A sum of squares for the transverse-field Ising model on an infinite chain of period two

Each site has a spin ½ with Pauli matrices X, Y, Z, and a string is a product of these. H is the sum of h over all shifts of the site numbers by multiples of 2. Enclose the ground-state energy per cell, e₀, for
  (a) h = Z₁Z₂ + Z₂Z₃ − 2X₁ − 2X₂
  (b) h = −3Z₁Z₂ − 3Z₂Z₃ − 3X₁ − X₂
  (c) h = −3Z₁Z₂ − 3Z₂Z₃ − 2X₁ − 2X₂

Bounds are rounded outwards (lower ones down, upper ones up). Unless stated otherwise, percentages come from the rounded numbers as printed.

(a) Giving each term its own lowest eigenvalue, e₀ ≥ −6. The aim is to write the energy as a constant plus squares A†A, whose means cannot be negative. H is unchanged by shifts. Average the ground state over them, and write ≃ between operators that then have equal means. In A†A, two strings with real coefficients leave a cross term only if they commute, and a relative factor i reverses that. Take
  A₁ = 8 − 8X₃ + 2iZ₂Y₃ + 2iZ₃Y₄ − Z₁Z₃
    A₁†A₁ = 137 − 128X₃ − 16Z₁Z₃ + 32Z₂Z₃ − 32Y₃Y₄ − 4Z₁Z₂X₃ ≃ 137 − 128X₁ − 16Z₁Z₃ + 32Z₂Z₃ − 32Y₁Y₂ − 4Z₁Z₂X₃
  A₂ = 9 + 4Z₁Z₂ + 2Z₂Z₃ − 8X₂ − 2iY₁Z₂
    A₂†A₂ = 169 + 72Z₁Z₂ + 36Z₂Z₃ − 144X₂ + 16Z₁Z₃ − 16X₁ + 32Y₁Y₂
Let W = A₁†A₁ + A₂†A₂, and compare it with the energy term by term:
operator | coefficient in W | in 72h
Z₁Z₂ | 72 | 72
Z₂Z₃ | 32 + 36 = 68 | 72
X₁ | −128 − 16 = −144 | −144
X₂ | −144 | −144
Z₁Z₃ | −16 + 16 = 0 | 0
Y₁Y₂ | −32 + 32 = 0 | 0
Z₁Z₂X₃ | −4 | 0
1 | 137 + 169 = 306 | 0
So 72h ≃ W − 306 + 4Z₂Z₃ + 4Z₁Z₂X₃. As ⟨W⟩ ≥ 0 and no string's mean exceeds 1 in size, e₀ ≥ (−306 − 4 − 4)/72 = −157/36 ≥ −4.3612.

For an upper bound, start from the state with X₁ = X₂ = 1, repeated every two sites. With c = cos θ and s = sin θ, U = exp(iθG/2) has U†PU = cP + i·sPG if P anticommutes with G. Apply U, with all its repeats, in turn for
  G = Z₁Y₂, c₁ = 40/41, s₁ = −9/41
  G = Y₂Z₃, c₂ = 40/41, s₂ = −9/41
Only products of the fixed strings have nonzero means in the starting state, so ⟨Z₁Z₂⟩ = s₁c₂ = −360/1681, ⟨Z₂Z₃⟩ = c₁s₂ = −360/1681, ⟨X₁⟩ = ⟨X₂⟩ = c₁c₂ = 1600/1681. This gives ⟨h⟩ = −360/1681 − 360/1681 − 2·(1600/1681) − 2·(1600/1681) = −7120/1681 ≤ −4.2355.

Hence −4.3612 ≤ e₀ ≤ −4.2355, a gap of 3.0% of the trial energy's depth below the spectrum's mean (at 0). A ring of 12 sites gives −4.254 (uncertified). Of the unrounded lower bound's slack in that ring, in shares rounded to add up, the squares in turn hold 17%, 5%, and the leftover terms 78%.

(b) Term by term, e₀ ≥ −10. Average as before. Take
  A₁ = 2 − 2Z₃Z₄ − X₄ + iZ₂Y₃
    A₁†A₁ = 10 − 8Z₃Z₄ − 4X₄ − 4Z₂X₃Z₄ ≃ 10 − 8Z₁Z₂ − 4X₂ − 4Z₂X₃Z₄
  A₂ = 3 − 2Z₂Z₃ − 2X₃ − iY₃Z₄
    A₂†A₂ = 18 − 12Z₂Z₃ − 12X₃ + 4Z₂X₃Z₄ − 4Z₃Z₄ ≃ 18 − 12Z₂Z₃ − 12X₁ + 4Z₂X₃Z₄ − 4Z₁Z₂
Let W = A₁†A₁ + A₂†A₂:
operator | in W | in 4h
Z₁Z₂ | −8 − 4 = −12 | −12
Z₂Z₃ | −12 | −12
X₁ | −12 | −12
X₂ | −4 | −4
Z₂X₃Z₄ | −4 + 4 = 0 | 0
1 | 10 + 18 = 28 | 0
So 4h ≃ W − 28. As ⟨W⟩ ≥ 0, e₀ ≥ −7.

For an upper bound, take these blocks side by side (unnormalized, with Z = 1 on ↑), repeated every two sites:
  4|↑⟩ + |↓⟩ on site 1, with ⟨X₁⟩ = 8/17, ⟨Z₁⟩ = 15/17
  7|↑⟩ + |↓⟩ on site 2, with ⟨X₂⟩ = 7/25, ⟨Z₂⟩ = 24/25
A term's mean is the product of its parts' means in the blocks. This gives ⟨h⟩ = −3·(15/17)·(24/25) − 3·(24/25)·(15/17) − 3·(8/17) − 7/25 = −2879/425 ≤ −6.7741.

Hence −7 ≤ e₀ ≤ −6.7741, a gap of 3.3% of the trial energy's depth below the spectrum's mean (at 0). A ring of 12 sites gives −6.812. The squares hold 68%, 32%.

(c) Term by term, e₀ ≥ −10. Average as before. Take
  A₁ = 9 − 6Z₁Z₂ − 3Z₂Z₃ − 4X₂ + 2iY₁Z₂
    A₁†A₁ = 146 − 108Z₁Z₂ − 54Z₂Z₃ − 72X₂ + 36Z₁Z₃ − 24X₁ − 16Y₁Y₂
  A₂ = 7 + 2Z₁Z₂ − 2Z₂Z₃ − 8X₃ − 4iZ₂Y₃ − 2iZ₃Y₄ − 4Z₁Z₃
    A₂†A₂ = 157 + 44Z₁Z₂ − 108Z₂Z₃ − 96X₃ − 64Z₁Z₃ + 32Y₃Y₄ ≃ 157 + 44Z₁Z₂ − 108Z₂Z₃ − 96X₁ − 64Z₁Z₃ + 32Y₁Y₂
Let W = 2A₁†A₁ + A₂†A₂:
operator | in W | in 72h
Z₁Z₂ | 2·(−108) + 44 = −172 | −216
Z₂Z₃ | 2·(−54) − 108 = −216 | −216
X₁ | 2·(−24) − 96 = −144 | −144
X₂ | 2·(−72) = −144 | −144
Z₁Z₃ | 2·36 − 64 = 8 | 0
Y₁Y₂ | 2·(−16) + 32 = 0 | 0
1 | 2·146 + 157 = 449 | 0
So 72h ≃ W − 449 − 44Z₁Z₂ − 8Z₁Z₃. Thus e₀ ≥ (−449 − 44 − 8)/72 = −167/24 ≥ −6.9584.

For an upper bound, take these blocks side by side, repeated every two sites:
  6|↑⟩ + |↓⟩ on site 1, with ⟨X₁⟩ = 12/37, ⟨Z₁⟩ = 35/37
  6|↑⟩ + |↓⟩ on site 2, with ⟨X₂⟩ = 12/37, ⟨Z₂⟩ = 35/37
This gives ⟨h⟩ = −3·(35/37)·(35/37) − 3·(35/37)·(35/37) − 2·(12/37) − 2·(12/37) = −9126/1369 ≤ −6.6661.

Hence −6.9584 ≤ e₀ ≤ −6.6661, a gap of 4.4% of the trial energy's depth below the spectrum's mean (at 0). A ring of 12 sites gives −6.688. The squares hold 20%, 47%, and the leftover terms 33%.